The ground-state spin of Cr₈ as a triply bridged double cubane

All 8 sites are Cr³⁺ (s = 3/2). H = Σ J Sᵢ·Sⱼ over 15 bonds (model values, cm⁻¹):
J = 10 on 2–7, 3–6, 4–5
J = 4 on 1–2, 1–3, 1–4, 2–3, 2–4, 3–4, 5–6, 5–7, 5–8, 6–7, 6–8, 7–8
Without diagonalizing, which total spin from 0 to 12 has the least energy E(S)? M is the total Sᶻ.

Bounds are rounded outwards (lower ones down, upper ones up) unless marked “about”. Differences and the percentage come from the printed bounds.

Lieb–Mattis fails on the loop 1–2–3–1, with its 3 antiferromagnetic bonds. A best collinear state turns 2, 3, 5, 8 down and frustrates 1–4, 2–3, 5–8, 6–7, for an energy −175.5 + 2×36 = −103.5 and |M| = 0.

S(A) sums the spins on the sites A, and a ⊗ b → c gives the sizes of two spins and of their sum. In a coupled state Sᵢ acts as gᵢS(A) (projection theorem), with g = 1 at first. Joining A to B adds the energy K times the product S(A)·S(B), where K = Σ J gᵢgⱼ over the bonds between them:
  Align S(1,7) to 3: g = 1/2.
  Align S(2,8) to 3: g = 1/2.
  Align S(3,5) to 3: g = 1/2.
  Align S(4,6) to 3: g = 1/2.
  S(1,7) with S(2,8), 3 ⊗ 3 → 0: product (0 − 12 − 12)/2 = −12, K = 2×4×(1/2)×(1/2) + 10×(1/2)×(1/2) = 4.5, energy −54.
  S(3,5) with S(4,6), 3 ⊗ 3 → 0: product (0 − 12 − 12)/2 = −12, K = 2×4×(1/2)×(1/2) + 2×10×(1/2)×(1/2) = 7, energy −84.
So min E ≤ −54 − 84 = −138, with S = 0. A matrix-product state certifies E(0) ≤ −146.6. Any sector with a lower bound above that is out.

Split H − 18M into solvable pieces, whose minima add up to a lower bound. M′ is a piece's own M:
  10 S₂·S₇ − 10M′ is least at 3/2 ⊗ 3/2 → 0: 10×(−3.75) − 10×0 = −37.5; likewise S₃·S₆ and S₄·S₅
  2 S(1,2,3,4)² − 8M′ is least at spin 1: 2×2 − 8×1 = −4; likewise S(5,6,7,8)²
The pieces' fields total 8 on 1, 8; 10 + 8 = 18 on 2…7. The field missing on single spins costs at most 2×10×(3/2) = 30. Subtract the squares' s(s+1) terms, 60. The sum is −3×37.5 − 2×4 − 30 − 60 = −210.5, so at M = S, E(S) ≥ −210.5 + 18S. That reaches −146.6 at S ≈ 3.55, and excludes S ≥ 4.

A moment bound minimizes ⟨H⟩ requiring only ⟨O†O⟩ ≥ 0 for spin polynomials O of a given degree (at degree 3, scalars and vectors on connected sites), and that S² acts as S(S+1) in the moments used. Optimality adds two facts about a sector's lowest state: ⟨[H, Sᵢ·Sⱼ×Sₖ]⟩ = 0, and ⟨[O, [H, O]]⟩ ≥ 0 for O = Σ c Sᵢ·Sⱼ. Certified bounds on E(S) (costs are for S = 0), with a dash where one wasn't run:
S | multiplets | degree 1 (6 moments, <0.1 s) ≥ | degree 2 (59, <0.1 s) ≥ | + optimality (59, 0.1 s) ≥ | + degree 3 (305, 1 s) ≥ | trial ≤
0 | 364 | −172.51 | −148.51 | −148.34 | −146.85 | −146.60
1 | 1000 | −170.51 | −146.66 | −146.53 | −145.10 | −144.75
2 | 1400 | −166.51 | −142.94 | – | – | –
3 | 1505 | −160.51 | −137.09 | – | – | –
The spins not listed are already excluded.

Degree 1 removes none; degree 2 removes S = 2 and 3; optimality removes S = 1. E(0) is enclosed to 0.25 cm⁻¹ (0.17% of 146.6). So the ground state has S = 0, as the collinear state suggests. The lowest level of another spin lies between −145.1 + 146.6 = 1.5 and −144.75 + 146.85 = 2.1 cm⁻¹ higher. In H − hM, no higher spin crosses before h = 1.5 cm⁻¹, about 1.6 T at g = 2 (0.9337 cm⁻¹ per tesla).

Uncertified, symmetrized ⟨Sᵢ·Sⱼ⟩ at S = 0 in the last relaxation (trial state in brackets), for one bond of each symmetry class: −1.16 (−1.14) on 1–2, −0.71 (−0.71) on 2–3, −3.40 (−3.41) on 2–7.